Free energy of the repulsive lattice gas on the kagome lattice

The infinite kagome lattice has sites A, B and C in each cell (x,y). The bonds are A–B, A–B(−1,0), A–C, A–C(0,−1), B–C, B–C(1,−1) and their translates, where a bare letter means cell 0. Each site holds n = 0 or 1 particles. The Boltzmann weight has a factor (1/4)^(nᵢnⱼ) for each bond and (2/3)^nᵢ for each site. Z sums these weights on a box of N sites with free boundaries. Bound p = lim (ln Z)/N, which is −βf per site.

Bounds are rounded outwards (lower ones down, upper ones up). Gaps and percentages come from the printed numbers.

Give the states 0, 1 independent probabilities (13/16, 3/16) on every site. By Gibbs–Bogoliubov, p is at least any state's entropy plus its mean log weight, here 0.48258 + (9/128) ln(1/4) + (3/16) ln(2/3), so p ≥ 0.3090.

Order the sites by y, then x, then letter, and write the weight as a product of one factor W per site, which depends on that site and on a few earlier ones, its shield. Summing over the last site turns its W into a number R(shield), and so on backwards, so each site multiplies Z by between min R and max R. Moving a positive factor from some sites in one W to their translates in another leaves p unchanged, and can make R more even. Each site is numbered 0, and its shield 1, 2, … is the first k of its list.
A: B(−1,0), C(0,−1), C(1,−1), C(−1,0), C(2,−1), C(−2,0), C(3,−1), C(−3,0), C(4,−1)
B: A, C(1,−1), C(2,−1), C(−1,0), C(3,−1), C(−2,0), C(4,−1), C(−3,0), C(5,−1)
C: B, A, C(−1,0), C(2,−1), C(−2,0), C(1,−1), C(3,−1), C(−3,0), C(4,−1)

With nothing moved, only the sites that interact with site 0 matter.
A: W = (1/4)^(n₀n₁ + n₀n₂) · (2/3)^n₀, so R(00) = 1 + 2/3 = 5/3, R(01) = R(10) = 1 + 1/6 = 7/6, R(11) = 1 + 1/24 = 25/24.
B: W = (1/4)^(n₀n₁ + n₀n₂) · (2/3)^n₀, so R(00) = 1 + 2/3 = 5/3, R(01) = R(10) = 1 + 1/6 = 7/6, R(11) = 1 + 1/24 = 25/24.
C: W = (1/4)^(n₀n₁ + n₀n₂) · (2/3)^n₀, so R(00) = 1 + 2/3 = 5/3, R(01) = R(10) = 1 + 1/6 = 7/6, R(11) = 1 + 1/24 = 25/24.
Hence 25/24 × 25/24 × 25/24 ≤ e^(3p) ≤ 5/3 × 5/3 × 5/3, and 0.040 ≤ p ≤ 0.511.

At k = 2, move factors from 1 of A to 0 of B; 2 of A to 0 of C; 1 of B to 0 of A; 2 of B to 0 of C; 2 of C to 0 of A; 1 of C to 0 of B and 1,2 of C to 0,1 of B.
A: W = (1/4)^(n₀n₁ + n₀n₂) · (2/3)^n₀ · (13/11)^(n₁ + n₂) · (6/7)^n₀ · (16/21)^n₀, so R(00) = 1 + 0.435 = 1.435, R(01) = R(10) = 1.1818 + 0.1286 ≈ 1.310, R(11) = 1.397 + 0.038 = 1.435.
B: W = (1/4)^(n₀n₁ + n₀n₂) · (2/3)^n₀ · (11/13)^n₀ · (7/6)^n₁ · (19/16)^n₂ · (16/21)^n₀ · (17/14)^(n₀n₁), so R(00) = 1 + 0.430 = 1.430, R(01) = 1.1875 + 0.1276 ≈ 1.315, R(10) = 1.167 + 0.152 = 1.319, R(11) = 1.3854 + 0.0452 ≈ 1.431.
C: W = (1/4)^(n₀n₁ + n₀n₂) · (2/3)^n₀ · (11/13)^n₀ · (16/19)^n₀ · (21/16)^(n₁ + n₂) · (14/17)^(n₁n₂), so R(00) = 1 + 0.475 = 1.475, R(01) = R(10) = 1.3125 + 0.1559 ≈ 1.468, R(11) = 1.419 + 0.042 = 1.461.
Hence, rounding outwards, 1.310 × 1.315 × 1.460 ≤ e^(3p) ≤ 1.436 × 1.431 × 1.476, and 0.307 ≤ p ≤ 0.370.

Next, arbitrary moved factors are optimized for each side separately, the lower one by a local search. The upper bound is then the Markov entropy decomposition, which replaces the entropy per site by that of a site given its shield. Gaps are relative to Δ = p + 0.2027, the gain over uniformly random states, which is 0.550 at the midpoint of the best bounds.
k | shield states | p ≥ | p ≤ | gap/Δ | time
2 | 12 | 0.344 | 0.356 | 2.2% | 0.2 s
3 | 24 | 0.34692 | 0.34756 | 0.12% | 0.2 s
4 | 48 | 0.34702 | 0.34739 | 0.067% | 0.2 s
5 | 96 | 0.347089 | 0.347160 | 0.013% | 0.2 s
6 | 192 | 0.347130 | 0.347142 | 0.0022% | 0.4 s
7 | 384 | 0.3471329 | 0.3471347 | 0.00033% | 0.6 s
8 | 768 | 0.34713399 | 0.34713435 | 6.5×10⁻⁵% | 2 s
9 | 1,536 | 0.347134080 | 0.347134134 | 9.8×10⁻⁶% | 8 s

Adding C(1,−1) for A, C(2,−1) for B and C(−1,0) for C at k = 3 divides the gap by 19, while adding C(−1,0) for A, C(−1,0) for B and C(2,−1) for C at k = 4 removes 42% of it. The Bethe approximation, 0.3509, lies 0.68% of Δ above the best upper bound. At k = 7, the upper bound is 0.511 with nothing moved, 0.3836 with one-site factors, 0.347265 with pairs, 0.3471354 with triples and 0.3471347 with four-site factors, as with all factors.

The local distribution that attains the k = 9 upper bound has, uncertified, ⟨nᵢnⱼ⟩ = 0.019 and ⟨nᵢ⟩ = 0.215, against 0.035 and 0.188 in the product state. With the weight (2/3)^(nᵢ) changed to w^(nᵢ), the bounds on p are these.
w | product state ≥ | k = 7 ≥ | k = 7 ≤
1/3 | 0.196 | 0.21895008 | 0.21895028
1/2 | 0.258 | 0.28896406 | 0.28896482
3/5 | 0.289 | 0.3249964 | 0.3249978
2/3 | 0.309 | 0.3471329 | 0.3471347
3/4 | 0.331 | 0.3730277 | 0.3730301
4/5 | 0.344 | 0.3877329 | 0.3877358
7/8 | 0.363 | 0.4087594 | 0.4087629